A wire with nine sharp bends

A hard-walled strip of width 1 has mitred corners. Its centre line comes from infinity, turns 60° left at A, runs 1.5, turns 105° right at B, runs 2.5, turns 135° left at C, runs 2.5, turns 120° right at D, runs 1.5, turns 60° left at E, runs 3, turns 60° right at F, runs 2, turns 60° left at G, runs 3, turns 30° left at H, runs 1.5, turns 45° left at I, and goes on for ever. Bound the eigenvalues λₙ of −∇² below the continuum's edge π².

Bounds are rounded outwards (lower ones down, upper ones up), and the sector's radius is rounded down. Gaps and binding energies come from the printed numbers.

A 45° sector of radius 2.613 fits into the outer corner at C, out to the inner corner. The first zero of J₄ is below 7.589, so λ₁ ≤ (7.589/2.613)² ≤ 8.436, which is already below the edge.

Let the two leads start 1/4 beyond the first and last inner corners. Cut each lead off. A hard wall at the cut raises the levels. A Robin wall with the coefficient κ = √(t − ε), where t is that lead's threshold, can only lower any level that lies below the energy ε. With ε at the edge, finite elements (Lehmann–Goerisch from below, Ritz from above) bracket the count:

lead kept, in widths | Robin levels ≥ | hard levels ≤ | count | time
0 | 6.818, 8.092, 8.645, 9.573, 9.727, 10.16 | 6.822, 8.104, 8.904, 9.595, 10.05 | 4 to 5 | 1.0 s
1/2 | 6.818, 8.096, 8.726, 9.581, 9.755, 10.14 | 6.822, 8.101, 8.818, 9.593, 10.01 | 4 to 5 | 0.8 s
3/2 | 6.818, 8.097, 8.764, 9.586, 9.783, 10.11 | 6.822, 8.100, 8.777, 9.591, 9.924 | 4 to 5 | 0.9 s

Putting ε at each level gives the lower bounds below, and trial tails that decay at the rate κ give the upper ones. Binding is the edge minus the upper bound.

n | κ | lower | upper | binding/edge | gap/binding
1 | 1.745 | 6.81993 | 6.82043 | 30.9% | 0.016%
2 | 1.33 | 8.09892 | 8.09938 | 17.9% | 0.026%
3 | 1.048 | 8.77024 | 8.77089 | 11.1% | 0.059%
4 | 0.5298 | 9.58881 | 9.58884 | 2.84% | 0.011%
5 | 0.218 | 9.821977 | 9.822044 | 0.48% | 0.14%

So exactly five levels lie below the edge, and the hard walls miss one. By the same method, a lone bend has its lowest level in [9.8597, 9.8599] at 30°, [9.8208, 9.8210] at 45°, [9.7195, 9.7199] at 60°, [8.6429, 8.6454] at 105°, [7.9131, 7.9186] at 120° and [6.9769, 6.9784] at 135°. So by the upper bounds λ₁ binds 1.05 times as strongly as the sharpest bend alone. The table gives the trial probabilities (uncertified).

n | AB | BC | CD | DE | EF | FG | GH | HI | both ends
1 | 1.0% | 42.9% | 50.7% | 5.2% | 0.2% | <0.1% | <0.1% | <0.1% | <0.1%
2 | 3.0% | 12.1% | 35.4% | 44.9% | 4.4% | <0.1% | <0.1% | <0.1% | 0.2%
3 | 49.1% | 34.3% | 5.8% | 2.3% | 0.5% | <0.1% | <0.1% | <0.1% | 8.0%
4 | <0.1% | <0.1% | 0.2% | 0.2% | 22.2% | 44.9% | 28.7% | 2.6% | 1.2%
5 | <0.1% | <0.1% | 0.1% | 0.1% | 6.3% | 4.0% | 10.2% | 25.3% | 54.0%